IMS localization for a quartic double well

(a) A particle on the line has H = −d²/dx² + V with V = x⁴/2 − x³/2 − 9x²/4 (ħ²/2m = 1). E₀ is its lowest energy. Bound E₀ from below by treating each well separately.
(b) As in (a), with V = x⁴ − x³/2 − 9x²/2.
(c) As in (a), with V = 2x⁴ − x³/2 − 9x².

Bounds are rounded outwards (lower ones down, upper ones up), and the cost α′² is rounded up. Gaps and percentages come from the rounded numbers as printed.

(a) Let J₊ = sin α and J₋ = cos α, where α rises linearly from 0 to π/2 across |x| < L. Then H = ΣJ(H − α′²)J. On each piece, −d²/dx² ≥ W′ − W² can use its own W; put U = V + W′ − W². With L = 1, the cost inside is α′² = π²/16 < 5/8.

Right piece. W = x²/2 − x/8 − 5/4 gives U = x⁴/4 − 3x³/8 − 65x²/64 + 11x/16 − 27/16. For x = 1 + t with t ≥ 0, U = t⁴/4 + 5t³/8 − 41t²/64 − 47t/32 − 137/64, and
  U + 17/5 = (t − 1)²(t²/4 + 9t/8 + 77/64) + (5/32)(t − 3/5)² ≥ 0
For |x| ≤ 1,
  U + 177/64 = x⁴/4 − 3x³/8 − 65x²/64 + 11x/16 + 69/64 = (x + 1)[(1 − x)[(x + 1)(5/8 − x/4) + 9/64] + 5/16] ≥ 0
The piece's bound is min(−17/5, −177/64 − 5/8) = −17/5.

Left piece. W = x²/4 + x/2 − 1/4 gives U = 7x⁴/16 − 3x³/4 − 19x²/8 + 3x/4 + 7/16. For x = −1 − t with t ≥ 0, U = 7t⁴/16 + 5t³/2 + 5t²/2 − 3t/2 − 3/2, and
  U + 7/4 = 7t⁴/16 + 5t³/2 + 5t²/2 − 3t/2 + 1/4 = (9/4)(t − 1/3)² + 7t⁴/16 + 5t³/2 + t²/4 ≥ 0
For |x| ≤ 1,
  U + 3/2 = 7x⁴/16 − 3x³/4 − 19x²/8 + 3x/4 + 31/16 = (x + 1)(1 − x)[(x + 1)(19/16 − 7x/16) + 3/4] ≥ 0
The piece's bound is min(−7/4, −3/2 − 5/8) = −17/8. Hence E₀ ≥ −17/5 = −3.4.

Upper bound. The mean energy of any trial state is at least E₀. Take ψ = φ = e^(−(x − 7/4)²), so that ψ′/φ = 7/2 − 2x. Averaging over the normalized φ², x is Gaussian with mean 7/4 and variance 1/4, so ⟨x⟩ = 7/4, ⟨x²⟩ = 53/16, ⟨x³⟩ = 427/64 and ⟨x⁴⟩ = 3625/256. Then
  kinetic = ⟨4x² − 14x + 49/4⟩ = 53/4 − 49/2 + 49/4 = 1
  potential = ⟨x⁴/2 − x³/2 − 9x²/4⟩ = 3625/512 − 427/128 − 477/64 = −1899/512
and E₀ ≤ 1 − 1899/512 = −1387/512 < −2.708.

So −3.400 ≤ E₀ ≤ −2.708, a gap of 31% of the zero-point energy (2.25). Numerically (uncertified) E₀ ≈ −2.7855. On the same scale the lower bound misses it by 27%, and the upper by 3.4%. One quadratic W for the whole line would reach about −3.087 (uncertified), so localizing gains nothing here.

(b) With L = 1/2, the cost inside is α′² = π²/4 < 5/2.

Right piece. W = 3x²/4 − x/2 − 1 gives U = 7x⁴/16 + x³/4 − 13x²/4 + x/2 − 3/2. For x = 1/2 + t with t ≥ 0, U = 7t⁴/16 + 9t³/8 − 71t²/32 − 75t/32 − 513/256, and
  U + 31/6 = (t − 7/6)²(7t²/16 + 103t/48 + 4745/4032) + (64/63)(t − 119/96)² ≥ 0
For |x| ≤ 1/2,
  U + 13/5 = 7x⁴/16 + x³/4 − 13x²/4 + x/2 + 11/10 = (7/16)x²(x + 2/7)² + (x + 1/2)(15/7 − 23x/7) + 1/35 ≥ 0
The piece's bound is min(−31/6, −13/5 − 5/2) = −31/6.

Left piece. W = 0 gives U = x⁴ − x³/2 − 9x²/2. For x = −1/2 − t with t ≥ 0, U = t⁴ + 5t³/2 − 9t²/4 − 29t/8 − 1, and
  U + 34/9 = t⁴ + 5t³/2 − 9t²/4 − 29t/8 + 25/9 = (t − 5/6)²(t² + 25t/6 + 4) + 4t/27 ≥ 0
For |x| ≤ 1/2,
  U + 7/6 = x⁴ − x³/2 − 9x²/2 + 7/6 = x²(x − 1/4)² + (73/16)(x + 1/2)(1/2 − x) + 5/192 ≥ 0
The piece's bound is min(−34/9, −7/6 − 5/2) = −34/9. Hence E₀ ≥ −31/6 > −5.17.

Upper bound. Take ψ = φ = e^(−3(x − 3/2)²/2), so that ψ′/φ = 9/2 − 3x. Averaging over the normalized φ², x is Gaussian with mean 3/2 and variance 1/6, so ⟨x⟩ = 3/2, ⟨x²⟩ = 29/12, ⟨x³⟩ = 33/8 and ⟨x⁴⟩ = 355/48. Then
  kinetic = ⟨9x² − 27x + 81/4⟩ = 87/4 − 81/2 + 81/4 = 3/2
  potential = ⟨x⁴ − x³/2 − 9x²/2⟩ = 355/48 − 33/16 − 87/8 = −133/24
and E₀ ≤ 3/2 − 133/24 = −97/24 < −4.04.

So −5.17 ≤ E₀ ≤ −4.04, a gap of 38% of the zero-point energy (2.99). Numerically (uncertified) E₀ ≈ −4.123. On the same scale the lower bound misses it by 35%, and the upper by 2.8%. One quadratic W for the whole line would reach about −5.27 (uncertified).

(c) With L = 1/2, the cost inside is α′² = π²/4 < 5/2.

Right piece. W = 7x²/5 − 4x/5 − 2 gives U = x⁴/25 + 87x³/50 − 101x²/25 − 2x/5 − 24/5. For x = 1/2 + t with t ≥ 0, U = t⁴/25 + 91t³/50 − 137t²/100 − 623t/200 − 579/100, and
  U + 337/40 = (t − 1)²(t²/25 + 19t/10 + 323/320) + (2209/1600)(t − 51/47)² ≥ 0
For |x| ≤ 1/2,
  U + 233/40 = (x + 1/2)[(1/2 − x)[(1/2 − x)(x/25 + 44/25) + 63/20] + 7/200] ≥ 0
The piece's bound is min(−337/40, −233/40 − 5/2) = −337/40.

Left piece. W = 1 − x² gives U = x⁴ − x³/2 − 7x² − 2x − 1. For x = −1/2 − t with t ≥ 0, U = t⁴ + 5t³/2 − 19t²/4 − 33t/8 − 13/8, and
  U + 29/4 = t⁴ + 5t³/2 − 19t²/4 − 33t/8 + 45/8 = (t − 7/6)²(t² + 29t/6 + 7/6) + 4(t − 1)² + t/54 + 1/27 ≥ 0
For |x| ≤ 1/2,
  U + 15/4 = x⁴ − x³/2 − 7x² − 2x + 11/4 = (1/2 − x)[(x + 1/2)[(x + 1/2)(1 − x) + 25/4] + 17/8] ≥ 0
The piece's bound is min(−29/4, −15/4 − 5/2) = −29/4. Hence E₀ ≥ −337/40 > −8.43.

Upper bound. Take ψ = φ = e^(−2(x − 3/2)²), so that ψ′/φ = 6 − 4x. Averaging over the normalized φ², x is Gaussian with mean 3/2 and variance 1/8, so ⟨x⟩ = 3/2, ⟨x²⟩ = 19/8, ⟨x³⟩ = 63/16 and ⟨x⁴⟩ = 435/64. Then
  kinetic = ⟨16x² − 48x + 36⟩ = 38 − 72 + 36 = 2
  potential = ⟨2x⁴ − x³/2 − 9x²⟩ = 435/32 − 63/32 − 171/8 = −39/4
and E₀ ≤ 2 − 39/4 = −31/4 = −7.75.

So −8.43 ≤ E₀ ≤ −7.75, a gap of 16% of the zero-point energy (4.15). Numerically (uncertified) E₀ ≈ −7.830. On the same scale the lower bound misses it by 14%, and the upper by 1.9%. One quadratic W for the whole line would reach about −10.17 (uncertified).